Casimir inequalities for a spin-½ Heisenberg strip with four sites, two pentagons and one hexagon per cell

Each cell n ∈ ℤ has spins aₙ, bₙ, cₙ and dₙ of length ½ (ħ = 1), and

H = Σₙ [aₙ·bₙ + aₙ·dₙ + bₙ·cₙ + bₙ·aₙ₊₁ + cₙ·cₙ₊₁ + dₙ·bₙ₊₁].

Bound the ground-state energy per cell, e, in exact rationals by adding angular momenta.

Bounds and percentage ranges are rounded outwards (lower ends down, upper ends up), but a fraction's decimal after ≈ is rounded to the nearest. The gap and percentages come from the printed bounds.

Averaged over n, let x = ⟨aₙ·bₙ⟩, y = ⟨aₙ·dₙ⟩, z = ⟨bₙ·cₙ⟩, u = ⟨bₙ·aₙ₊₁⟩, v = ⟨cₙ·cₙ₊₁⟩ and w = ⟨dₙ·bₙ₊₁⟩, so that e = x + y + z + u + v + w. A block here is two groups of spins, with one coupling inside each and one between them. The pairs in a group of total length A add up to [A(A + 1) − Σs(s + 1)]/2, and groups of lengths A ≥ B have a scalar product in [−B(A + 1), AB]. A block's lowest level is a linear inequality on the means, and a linear program combines these.

Single bonds give x ≥ −3/4, y ≥ −3/4, z ≥ −3/4, u ≥ −3/4, v ≥ −3/4 and w ≥ −3/4, so e ≥ −3/4 − 3/4 − 3/4 − 3/4 − 3/4 − 3/4 = −9/2 = −4.5.

Blocks of three spins:
- b₂·(d₁ + a₂) ≥ −½×(1 + 1), so x + w ≥ −1 (the last optimum had −3/2).
- a₂·(b₁ + d₂) ≥ −½×(1 + 1), so y + u ≥ −1 (was −3/2).
- c₂·(c₁ + b₂) ≥ −½×(1 + 1), so z + v ≥ −1 (was −3/2).
Then e = (x + w) + (y + u) + (z + v) ≥ −1 − 1 − 1 = −3. An optimal point is x = −1/2, y = −1/2, z = −1/2, u = −1/2, v = −1/2, w = −1/2.

Blocks of up to four spins:
- a₂·(b₁ + b₂ + d₂) ≥ −½×(3/2 + 1), so x + y + u ≥ −5/4 (was −3/2).
- b₂·(d₁ + a₂ + c₂) ≥ −½×(3/2 + 1), so x + z + w ≥ −5/4 (was −3/2).
- b₂·(d₁ + a₂ + a₃) ≥ −½×(3/2 + 1), so x + u + w ≥ −5/4 (was −3/2).
- d₁·(a₁ + b₂) ≥ −½×(1 + 1), so y + w ≥ −1.
- b₂·(d₁ + c₂ + a₃) ≥ −½×(3/2 + 1), so z + u + w ≥ −5/4 (was −3/2).
- c₂·(c₁ + b₂ + c₃) ≥ −½×(3/2 + 1), so z + 2v ≥ −5/4 (was −3/2).
Then e = (5/8)(x + y + u) + (1/4)(x + z + w) + (1/8)(x + u + w) + (3/8)(y + w) + (1/4)(z + u + w) + (1/2)(z + 2v) ≥ −25/32 − 5/16 − 5/32 − 3/8 − 5/16 − 5/8 = −41/16 = −2.5625. An optimal point is x = −3/8, y = −1/2, z = −3/8, u = −3/8, v = −7/16, w = −1/2.

Blocks of five spins:
- b₂·(d₁ + a₂ + c₂ + a₃) ≥ −½×(2 + 1), so x + z + u + w ≥ −3/2 (was −13/8).
Then e = (1/2)(x + y + u) + (1/2)(x + z + u + w) + (1/2)(y + w) + (1/2)(z + 2v) ≥ −5/8 − 3/4 − 1/2 − 5/8 = −5/2 = −2.5. An optimal point is x = −1/2, y = −1/2, z = −1/4, u = −1/4, v = −1/2, w = −1/2. Such blocks of six gain nothing in x, y, z, u, v and w alone.

All two-group blocks of up to six among nine consecutive spins (ordered a₁, b₁, c₁, d₁, a₂, …), with 32 unknowns, give e ≥ −2.2783 from 27 inequalities, a separate certificate that is not printed.

From above, take products of blocks in which two groups at full length are coupled to their least total spin. The projection theorem gives the moments, and a bond between blocks has their product. Periods of 1 and 2 cells were searched.
- Single spins, repeated every two cells: point a₁, c₁, b₂, d₂ up and b₁, d₁, a₂, c₂ down. Then x = −1/4, y = −1/4, z = −1/4, u = 1/4, v = −1/4 and w = −1/4, so e ≤ −1.
- Pairs, repeated every cell: couple a₁ with d₁ to a singlet, so that ⟨a₁·d₁⟩ = −3/4; likewise b₁ with c₁. Then x = 0, y = −3/4, z = −3/4, u = 0, v = 0 and w = 0, so e ≤ −3/2 = −1.5.
- Up to five spins, repeated every two cells: couple a₁ + c₁ (spin 1) with b₁ to total spin ½, pointing up, so that, for example, ⟨a₁·b₁⟩ = −1/2, ⟨aᶻ₁⟩ = 1/3 and ⟨bᶻ₁⟩ = −1/6; likewise d₁ + c₂ with b₂, pointing down; couple a₂ with d₂ to a singlet, so that ⟨a₂·d₂⟩ = −3/4. Then x = (−1/2 + 0)/2 = −1/4, y = (−1/9 − 3/4)/2 = −31/72, z = −1/2, u = (0 + 1/18)/2 = 1/36, v = −1/9 and w = (−1/2 + 0)/2 = −1/4, so e ≤ −109/72 ≈ −1.5139.

Numerically, locally translation-invariant density matrices on 11 spins certify e ≥ −2.082 (0.7 s for the best cluster tried), and a matrix-product state of bond dimension 32 certifies e ≤ −1.960 (1 s). The gap between the rational bounds −2.2783 (from all two-group blocks) and −109/72 is 0.764, about 39% of |e| ≈ 1.960. By the numerical bounds, the rational lower bound's own error is 25 to 42% of that gap.

The matrix-product state has x = −0.273, y = −0.558, z = −0.441, u = −0.087, v = −0.277 and w = −0.324 (uncertified). Its excess over −5/2 is the sum of each inequality's slack times its multiplier:

inequality | slack | multiplier | product
x + y + u ≥ −5/4 | 0.332 | 1/2 | 0.166
x + z + u + w ≥ −3/2 | 0.375 | 1/2 | 0.188
y + w ≥ −1 | 0.118 | 1/2 | 0.059
z + 2v ≥ −5/4 | 0.255 | 1/2 | 0.128

These products, from the rounded means, add up to 0.541.

With coupling J on the w bonds, e = x + y + z + u + v + Jw. Leaving out the uncoupled pairs, the inequalities above give:

J | optimal x, y, z, u, v, w | e ≥
0 to 1 | −1/4, −3/4, −3/4, −1/4, −1/4, −1/4 | −9/4 − (1/4)J
1 to 2 | −1/2, −1/2, −1/4, −1/4, −1/2, −1/2 | −2 − (1/2)J
2 to 4 | −1/4, −1/4, −1/4, −1/4, −1/2, −3/4 | −3/2 − (3/4)J